Can H₅⁴⁺ as a piece of the simple cubic lattice hold together at any size?

Nuclei 1–5, each of charge 1, are fixed at (0,1,1), (1,0,0), (1,0,1), (1,1,1) and (2,1,1), in units of a. An electron in ℝ³, at distances r₁, …, r₅ from them, has H = −½Δ − 1/r₁ − … − 1/r₅ in atomic units. Does its ground energy E(a), plus the nuclear repulsion, ever fall below hydrogen's −0.5? If the charges are multiplied by t, below which t* does some size fall under the scaled atom's −0.5t²?

Bounds are rounded outwards (lower ones down, upper ones up), with coefficients of −1/a² rounded up and sizes after "up to" rounded down. The gap comes from the printed bounds.

The point group Cs makes the sites within {1,5} equivalent. The repulsion is u/a with u = 4/1 + 3/1.41 + 2/1.73 + 1/2, which with exact distances is between 7.77 and 7.78. So H₅⁴⁺ can be bound only where B = a(−0.5 − E) exceeds u.

Large a. For any vector field F, ‖∇ψ + Fψ‖² ≥ 0 shows that E is above the least value of W = potential + ½div F − ½F². Take F radial, of size Z(1 − r²/(0.5a)²), within 0.5a of each nucleus Z, and zero elsewhere. There the other charges Z′, at distances xa, attract by at most Φ/a + Gr/a², with Φ = Σ Z′/x and G = Σ Z′/(x(x − 0.5)). So W ≥ −Z²/2 − Φ/a − Gr/a² + (Z²r²/2 − 2Zr)/(0.5a)². Minimizing over r leaves −Z²/2 − Φ/a − (2 + 0.25G/Z)²/(0.5a²). Outside, W is harmonic, and it jumps up on leaving a sphere, so it is no lower. With exact distances and Φ and G rounded up, E is above the least of these:
site 1: Φ = 1/1 + 1/1.41 + 1/1.73 + 1/2 ≈ 2.79 and G = 1/(1×0.5) + 1/(1.41×0.914) + 1/(1.73×1.23) + 1/(2×1.5) ≈ 3.58, giving −0.5 − 2.79/a − 16.8/a²;
site 2: Φ = 1/1 + 1/1.41 + 2/1.73 ≈ 2.87 and G = 1/(1×0.5) + 1/(1.41×0.914) + 2/(1.73×1.23) ≈ 3.72, giving −0.5 − 2.87/a − 17.2/a²;
site 3: Φ = 2/1 + 2/1.41 ≈ 3.42 and G = 2/(1×0.5) + 2/(1.41×0.914) ≈ 5.55, giving −0.5 − 3.42/a − 23/a²;
site 4: Φ = 3/1 + 1/1.41 ≈ 3.71 and G = 3/(1×0.5) + 1/(1.41×0.914) ≈ 6.78, giving −0.5 − 3.71/a − 27.4/a².

Small a. E rises with a (Lieb–Simon) from the united atom's −12.5, so B ≤ u up to a = 7.77/12 ≥ 0.64. Birman–Schwinger floors carry that on. They keep 4 shells of Sturmians a site, and overstate the attraction by giving all later shells the next one's strength, 1/5:
E(0.64) ≥ −5.38 covers a ≤ 7.77/4.88, so up to 1.5.
E(1.5) ≥ −3.07 covers a ≤ 7.77/2.57, so up to 3.
E(3) ≥ −1.91 covers a ≤ 7.77/1.41, so up to 5.5.
E(5.5) ≥ −1.63 covers a ≤ 7.77/1.13, so up to 6.8.
From 6.8 on, the large-a formula gives B ≤ 7.74 ≤ 7.77. So no size of this H₅⁴⁺ is bound. With 1, 2 and 3 shells the steps only get to 1.8, 3.4 and 5.1. It takes 4 steps with 4 shells (0.1 s) and 4 steps with 6 shells (0.3 s).

Charges times t, at size a/t, have t² times the energy and t³ times the repulsion, so t* = sup B/u. (Below it the cluster beats one atom and bare nuclei, though it may still break up in other ways.) The floors below use 10 shells, or where starred Neumann bracketing with a sphere around each nucleus. Between rows E rises, and a²E lies above its chord, being a minimum of functions linear in a. That gives a ceiling on B throughout the stretch from the row before. The last column, from Gaussians, is uncertified.
a | E ≥ | B ≤ | B ≤, throughout | B ≈
0.5 | −6.176 | 2.84 | 3.09 | 2.84
1 | −4.038 | 3.54 | 3.54 | 3.54
1.5 | −3.041 | 3.82 | 3.82 | 3.81
2 | −2.462 | 3.93 | 3.93 | 3.92
2.5 | −2.083 | 3.96 | 3.97 | 3.95
3 | −1.818 | 3.96 | 3.97 | 3.94
4 | −1.476 | 3.91 | 3.97 | 3.87
5 | −1.276 | 3.88 | 3.93 | 3.79
6 | −1.153 | 3.92 | 3.93 | 3.75
8 | −1.024 | 4.20 | 4.20 | 3.72
10 | −0.9656 | 4.66 | 4.66 | 3.71
12 | −0.9409 | 5.30 | 5.30 | 3.71
15 | −0.8609* | 5.42 | 5.45 | 3.71
20 | −0.7500* | 5.00 | 5.44 | 3.71
Beyond 20, the large-a formula gives B ≤ 5.08. At a = 2.5 a Sturmian trial function has E ≤ −2.073, so B reaches 3.93. The ceiling 5.45 comes from 12 ≤ a ≤ 15, where B is really about 3.71, so most of the slack there is in the floors. So 3.93/7.78 ≤ t* ≤ 5.45/7.77, or t* is in [0.505, 0.702], a gap of 39% of the lower end.